Quantum bond vibrations in an acyclic C₁₄H₁₆⁻ skeleton

In a Su–Schrieffer–Heeger model without Coulomb terms, 15 π electrons in all, each of spin ½, move on 14 carbon atoms, bonded along 1–2–3–4–5–6–7–8–9–10, 4–13–14, 7–12, 8–11. The one-electron matrix h has −t on each of the 13 bonds, and each t is the coordinate of its own untruncated oscillator, with the potential (t − 1)²/κ and the quantum ω. In units of an unstrained bond's hopping, κ = 0.4 and ω = 0.1. Enclose the ground energy E, counted from the free oscillators' zero-point energy.

Bounds are rounded outwards (lower ones down, upper ones up), and both terms of a bond's energy are rounded so as to lower it. The tables' gaps come from the printed numbers.

At t = 1, det(x + h) = x¹⁴ − 13x¹² + 63x¹⁰ − 143x⁸ + 159x⁶ − 82x⁴ + 17x² − 1. The occupied Hückel levels are −2.162, −1.956, −1.378, −1.235, −0.824, −0.547, −0.308, 0.308, the last singly, which before rounding give −16.513. A Lewis structure that doubles 1–2, 3–4, 5–6, 7–12, 8–11, 9–10, at t = 1.4, gives E ≤ −6·2.4 = −14.4.

At any geometry the electrons' energy is at least −tr|X| + μ, with X = h − μ, and tr|X| ≤ tr(A + XA⁻¹X)/2 for every matrix A > 0. That is quadratic in the t's, so H lies above a set of softened harmonic oscillators. For μ = 0 and a diagonal A, each atom adds −A/2. A bond gains −ct², with c the mean of 1/A on its two atoms, and its ground energy is −c/(1 − κc) + (ω/2)(√(1 − κc) − 1).
A = 1.8, as in McClelland's bound, gives E ≥ −14·0.9 − 13(0.7143 + 0.006) = −21.9639. Better, take A = 1.3 on the five atoms with one bond, 1.8 on the six atoms with two bonds and 2.2 on the three atoms with three bonds:
three bonds of type 1–2: c = 155/234, 1 − κc = 86/117, energy −0.9012 − 0.0072
two bonds of type 1–3: c = 175/286, 1 − κc = 108/143, energy −0.8102 − 0.0066
two bonds of type 2–2: c = 5/9, 1 − κc = 7/9, energy −0.7143 − 0.006
five bonds of type 2–3: c = 50/99, 1 − κc = 79/99, energy −0.633 − 0.0054
one bond of type 3–3: c = 5/11, 1 − κc = 9/11, energy −0.5556 − 0.0048
So E ≥ −(5·1.3 + 6·1.8 + 3·2.2)/2 − 3·0.9084 − 2·0.8168 − 2·0.7203 − 5·0.6384 − 1·0.5604 = −21.5018.

From above, relaxing the bonds to t = 1 + κp, with p the bond order, moves the levels to −2.65, −2.40, −1.76, −1.60, −1.12, −0.79, −0.43, 0.43, at an elastic cost of 2.293. From the unrounded levels, that determinant gives E ≤ −18.786, and mixing in states with one phonon and one electron–hole pair gives E ≤ −18.813 (20 ms). The tables give upper minus lower bound relative to the upper bound's gain over Hückel, here 2.300. The choice A = |X|, with μ at the Fermi level, makes the inequality exact at one geometry, but here μ lies on the half-filled level, so |X| is singular. The first two rows are worked above, and the last bound is a separate certificate with a full matrix A.
A | E ≥ | gap
a number | −21.9639 | 137%
by number of bonds | −21.5018 | 117%
optimized (10 ms) | −19.042 | 10%

The optimized A leaves frequencies of 0.48, 0.55, 0.59, 0.66, 0.70, 0.71, 0.77, 0.81, 0.84, 0.86, 0.87, 0.88, 0.89 times ω. Against the determinant it loses 0.256, 34% of that in the potential's minimum and 66% in zero-point energy, while the phonon admixture gains 0.027. Uncertified:
bonds | relaxed t | mean t in the lower bound
1–2 | 1.32 | 1.32
2–3 | 1.22 | 1.22
3–4 | 1.24 | 1.24
4–5 | 1.21 | 1.21
4–13 | 1.17 | 1.17
5–6 | 1.29 | 1.29
6–7 | 1.19 | 1.19
7–8 | 1.14 | 1.14
7–12 | 1.31 | 1.31
8–9 | 1.15 | 1.15
8–11 | 1.34 | 1.34
9–10 | 1.37 | 1.37
13–14 | 1.35 | 1.35

one change | range of relaxed t | E ≥, optimized A | E ≤ | gap
ω = 0.03 | as above | −18.911 | −18.794 | 5.1%
ω = 0.3 | as above | −19.339 | −18.858 | 21%
ω = 0.5 | as above | −19.597 | −18.896 | 29%
ω = 1 | as above | −20.172 | −18.970 | 49%
κ = 0.1 | 1.04 to 1.09 | −17.175 | −17.085 | 16%
κ = 0.2 | 1.07 to 1.18 | −17.801 | −17.659 | 12%
κ = 0.3 | 1.11 to 1.28 | −18.422 | −18.235 | 11%
κ = 1.2 | 1.34 to 2.15 | −24.040 | −23.493 | 7.8%
κ = 1.5 | 1.40 to 2.44 | −25.951 | −25.271 | 7.8%